Power iteration with two-sided bounds for a lattice exciton on a bow tie

The bonds ⟨ij⟩ are 1–2, 1–3, 2–3, 3–4, 3–5, 4–5. An electron hops with amplitude −t and a hole with −t′. They have energy U on the same site and V on bonded sites. Enclose the lowest eigenvalue E₀ for
  (a) t = 2 on 1–2, 4–5 and 1 elsewhere; t′ = 1 on 1–2, 4–5 and 3 elsewhere; U = −2; V = 0
  (b) t = 3 on 1–2, 4–5 and 2 elsewhere; t′ = 1 on 1–2, 4–5 and 3 elsewhere; U = −8; V = 0
  (c) t = 2; t′ = 2; U = −12; V = −1
  (d) t = 3; t′ = 4; U = −2; V = −1

Bounds are rounded outwards (lower ones down, upper ones up). Percentages come from the rounded numbers as printed.

(a) Let ψ depend on the particles' sites, in the order named. No off-diagonal element is positive, so by Perron–Frobenius some ground state is nonnegative and has every symmetry. Up to the site permutations (1 4 2 5) and (1 2), the amplitudes (with their weights) are ψ₁ on [1,1] (4), ψ₂ on [1,2] (4), ψ₃ on [1,3] (4), ψ₄ on [1,4] (8), ψ₅ on [3,1] (4), ψ₆ on [3,3] (1). The weight w counts the configurations that share an amplitude. H is symmetric for the squared norm Σ wψ², and ⟨H⟩ = Σ wψ(Hψ)/Σ wψ². On the amplitudes, H acts as
  (Hψ)₁ = −2ψ₁ − 3ψ₂ − 3ψ₃ − ψ₅
  (Hψ)₂ = −3ψ₁ − 3ψ₃ − ψ₅
  (Hψ)₃ = −3ψ₁ − 3ψ₂ − 2ψ₃ − 6ψ₄ − ψ₆
  (Hψ)₄ = −3ψ₃ − 3ψ₄ − ψ₅
  (Hψ)₅ = −ψ₁ − ψ₂ − 2ψ₄ − ψ₅ − 3ψ₆
  (Hψ)₆ = −4ψ₃ − 12ψ₅ − 2ψ₆

For any positive ψ, E₀ lies between the least and the greatest ratio Hψ/ψ (Collatz–Wielandt), taken entry by entry. A well-chosen constant minus H amplifies the ground state. Apply −1 − H repeatedly, removing common factors. Each row gives valid bounds, rounded outwards, with the first entry that sets each, and the best are kept:
ψ | Hψ | least ratio | greatest ratio
(1, 1, 1, 1, 1, 1) | (−9, −7, −15, −7, −8, −18) | −18.0000 (ψ₆) | −7.0000 (ψ₂)
(8, 6, 14, 6, 7, 17) | (−83, −73, −123, −67, −84, −174) | −12.1667 (ψ₂) | −8.7857 (ψ₃)
(75, 67, 109, 61, 77, 157) | (−755, −629, −1167, −587, −812, −1674) | −10.7065 (ψ₃) | −9.3880 (ψ₂)
The last ψ has ⟨H⟩ = (−226500 − 168572 − 508812 − 286456 − 250096 − 262818)/(22500 + 17956 + 47524 + 29768 + 23716 + 24649) ≤ −10.2535.

Hence −10.7065 ≤ E₀ ≤ −10.2535, a gap of 5.5% of the trial energy's depth below the best unsymmetrized configuration (at −2). Numerically (uncertified) E₀ ≈ −10.2810, so the lower bound has 94% of the slack.

(b) Now
  (Hψ)₁ = −8ψ₁ − 4ψ₂ − 3ψ₃ − 2ψ₅
  (Hψ)₂ = −4ψ₁ − 3ψ₃ − 2ψ₅
  (Hψ)₃ = −3ψ₁ − 3ψ₂ − 3ψ₃ − 6ψ₄ − 2ψ₆
  (Hψ)₄ = −3ψ₃ − 4ψ₄ − 2ψ₅
  (Hψ)₅ = −2ψ₁ − 2ψ₂ − 4ψ₄ − ψ₅ − 3ψ₆
  (Hψ)₆ = −8ψ₃ − 12ψ₅ − 8ψ₆

Apply −2 − H repeatedly:
ψ | Hψ | least ratio | greatest ratio
(1, 1, 1, 1, 1, 1) | (−17, −9, −17, −9, −12, −28) | −28.0000 (ψ₆) | −9.0000 (ψ₂)
(15, 7, 15, 7, 10, 26) | (−213, −125, −205, −93, −160, −448) | −17.8572 (ψ₂) | −13.2857 (ψ₄)
(183, 111, 175, 79, 140, 396) | (−2713, −1537, −2673, −1121, −2232, −6248) | −15.9429 (ψ₅) | −13.8468 (ψ₂)
The last ψ has ⟨H⟩ = −8972044/590884 ≤ −15.1841.

Hence −15.9429 ≤ E₀ ≤ −15.1841, a gap of 11% of the trial energy's depth below the best unsymmetrized configuration (at −8). Numerically E₀ ≈ −15.2360, so the lower bound has 93% of the slack.

(c) Now
  (Hψ)₁ = −12ψ₁ − 4ψ₂ − 2ψ₃ − 2ψ₅
  (Hψ)₂ = −4ψ₁ − ψ₂ − 2ψ₃ − 2ψ₅
  (Hψ)₃ = −2ψ₁ − 2ψ₂ − 3ψ₃ − 4ψ₄ − 2ψ₆
  (Hψ)₄ = −2ψ₃ − 4ψ₄ − 2ψ₅
  (Hψ)₅ = −2ψ₁ − 2ψ₂ − 4ψ₄ − 3ψ₅ − 2ψ₆
  (Hψ)₆ = −8ψ₃ − 8ψ₅ − 12ψ₆

Apply −3 − H repeatedly:
ψ | Hψ | least ratio | greatest ratio
(1, 1, 1, 1, 1, 1) | (−20, −9, −13, −8, −13, −28) | −28.0000 (ψ₆) | −8.0000 (ψ₄)
(17, 6, 10, 5, 10, 25) | (−268, −114, −146, −60, −146, −460) | −19.0000 (ψ₂) | −12.0000 (ψ₄)
(217, 96, 116, 45, 116, 385) | (−3452, −1428, −1924, −644, −1924, −6476) | −16.8208 (ψ₆) | −14.3111 (ψ₄)
The last ψ has ⟨H⟩ = −8055260/497293 ≤ −16.1982.

Hence −16.8208 ≤ E₀ ≤ −16.1982, a gap of 15% of the trial energy's depth below the best unsymmetrized configuration (at −12). Numerically E₀ ≈ −16.2714, so the lower bound has 88% of the slack.

(d) Now
  (Hψ)₁ = −2ψ₁ − 7ψ₂ − 4ψ₃ − 3ψ₅
  (Hψ)₂ = −7ψ₁ − ψ₂ − 4ψ₃ − 3ψ₅
  (Hψ)₃ = −4ψ₁ − 4ψ₂ − 4ψ₃ − 8ψ₄ − 3ψ₆
  (Hψ)₄ = −4ψ₃ − 7ψ₄ − 3ψ₅
  (Hψ)₅ = −3ψ₁ − 3ψ₂ − 6ψ₄ − 5ψ₅ − 4ψ₆
  (Hψ)₆ = −12ψ₃ − 16ψ₅ − 2ψ₆

Apply 1 − H repeatedly:
ψ | Hψ | least ratio | greatest ratio
(1, 1, 1, 1, 1, 1) | (−16, −15, −23, −14, −21, −30) | −30.0000 (ψ₆) | −14.0000 (ψ₄)
(17, 16, 24, 15, 22, 31) | (−308, −297, −441, −267, −423, −702) | −22.6452 (ψ₆) | −17.8000 (ψ₄)
(325, 313, 465, 282, 445, 733) | (−6036, −5783, −8867, −5169, −8763, −14166) | −19.6922 (ψ₅) | −18.3297 (ψ₄)
The last ψ has ⟨H⟩ = −69222818/3644857 ≤ −18.9919.

Hence −19.6922 ≤ E₀ ≤ −18.9919, a gap of 4.1% of the trial energy's depth below the best unsymmetrized configuration (at −2). Numerically E₀ ≈ −19.0092, so the lower bound has 98% of the slack.